CH₃ torsion in 2-methoxyethanol: the A–E splitting

The CH₃ group of 2-methoxyethanol (SMILES COCCO), with the dihedrals C–C–O–C near 175°, O–C–C–O near 60° and C–C–O–H near 50°, turns about its C–O bond. In cm⁻¹, on 2π-periodic functions,

H = −5.64 d²/dφ² + V, V = 878(1 − cos 3φ)/2.

V was fitted to MP2/def2-TZVP energies along a relaxed scan, and F = 5.64 comes from the reduced moment of inertia; the rounded numbers define H.

H mixes the waves exp(imφ) only within a class of m modulo 3. Let E_A and E_E be the lowest levels for m ≡ 0 and m ≡ 1, and bound δ = E_E − E_A. All claims are about this model, not about experiment.

Bounds, including derived ones, are rounded outwards (lower ones down, upper ones up). Widths, ratios and the difference of two Ritz values come from the printed numbers.

With c = cos 3φ, V = 439 − 439c ≥ 0. The positive function exp(bc) has local energy Hψ/ψ = V + 50.76(bc − b²(1 − c²)). At b = 1.95 that is 245.9851 − 340.018c + 193.0149c², least at c = 0.881, so by Barta's inequality both levels are at least 96.23.

In plane waves the diagonal is 5.64m² + 439, and m is coupled to m ± 3 by −219.5. For E_E keep the 5 waves m = −5, −2, 1, 4, 7, whose diagonal entries are 580, 461.56, 444.64, 529.24, 715.36. The lowest eigenvector of this block is about (0.264, 0.566, 0.643, 0.415, 0.151), and gives E_E ≤ 109.8.

Since V ≥ 0 and E_E ≤ 109.8, on the omitted waves H − E_E is at least the diagonal matrix 5.64m² − 109.8, which is 251.16 at m = −8 and 454.2 at m = 10, and larger beyond. Eliminating them (a Schur complement) therefore takes at most Σₘ H_am H_mb/(5.64m² − 109.8) from the block, as a matrix in a and b. The corners lose 219.5²/251.16 = 191.83 at m = −5 and 219.5²/454.2 = 106.08 at m = 7. With 85.5 subtracted from its diagonal, the lowered block has the positive pivots 302.7, 216.9, 137.0, 92.02, 0.18. So E_E ≥ 85.5.

Keeping more waves of least |m| in each class gives (fewer than 3 do not bound δ, and are left out):

waves | E_A | E_E | δ | width/final δ | time
3 | [−569, 153] | ≤ 157.1 | no bound | – | 6 ms
5 | [93.4, 108.3] | [85.5, 109.8] | [−23, 17] | 340000 | 20 ms
7 | [102.05, 102.64] | [101.84, 102.83] | [−0.8, 0.8] | 14000 | 30 ms
9 | [102.273, 102.287] | [102.268, 102.297] | [−0.019, 0.024] | 370 | 40 ms
11 | [102.27687, 102.27706] | [102.27693, 102.27736] | [−0.00013, 0.00049] | 5.3 | 60 ms
13 | [102.2769096, 102.2769111] | [102.2770253, 102.2770292] | [0.0001142, 0.0001196] | 0.047 | 80 ms
15 | [102.2769098503, 102.2769098567] | [102.277025960, 102.277025981] | [0.000116103, 0.000116131] | 0.00024 | 100 ms
17 | [102.2769098510, 102.2769098511] | [102.2770259628, 102.2770259630] | [0.0001161117, 0.0001161120] | 2.6×10⁻⁶ | 200 ms

With 3 waves the omitted floor, 141 at |m| = 5, is not above the rounded upper bound 157.1, so E_E has no Schur bound. Barta's bound misses E_A by 6.0, or 52000 times δ, and the Schur bound overtakes it with 7 waves. The two levels' brackets separate with 13 waves. The difference of two Ritz values is no bound: with 11 waves it is 0.00030. For 2-methoxyethanol the splitting is 3.4809 to 3.4810 MHz, 2.06×10⁻⁵ of the free rotor's value 5.64 cm⁻¹.

Changing one thing at a time:

change | waves | E_A | δ | lower end/0.0001161117
CD₃ (F = 3.03) | 21 | [75.623, 75.624] | [2.355×10⁻⁷, 2.356×10⁻⁷] | 0.00203
CT₃ (F = 2.17) | 25 | [64.229, 64.230] | [3.531×10⁻⁹, 3.532×10⁻⁹] | 3.04×10⁻⁵
coefficient 878 lowered to 750 | 15 | [94.269, 94.270] | [0.0003620, 0.0003621] | 3.12
coefficient 878 raised to 1000 | 17 | [109.37, 109.38] | [4.200×10⁻⁵, 4.201×10⁻⁵] | 0.362

Here H is Mathieu's operator with q = 878/50.76 ≈ 17.2971. The deep-well formula 304.56·√(2/π)·q^(3/4)·exp(−4√q) gives 0.0001228, which is 1.06 times the certified 0.0001161117.

Gaps and ratios use the printed bounds unless stated. Intermediate decimals and uncertified values are each rounded from full precision. The final splitting is the row with 17 waves.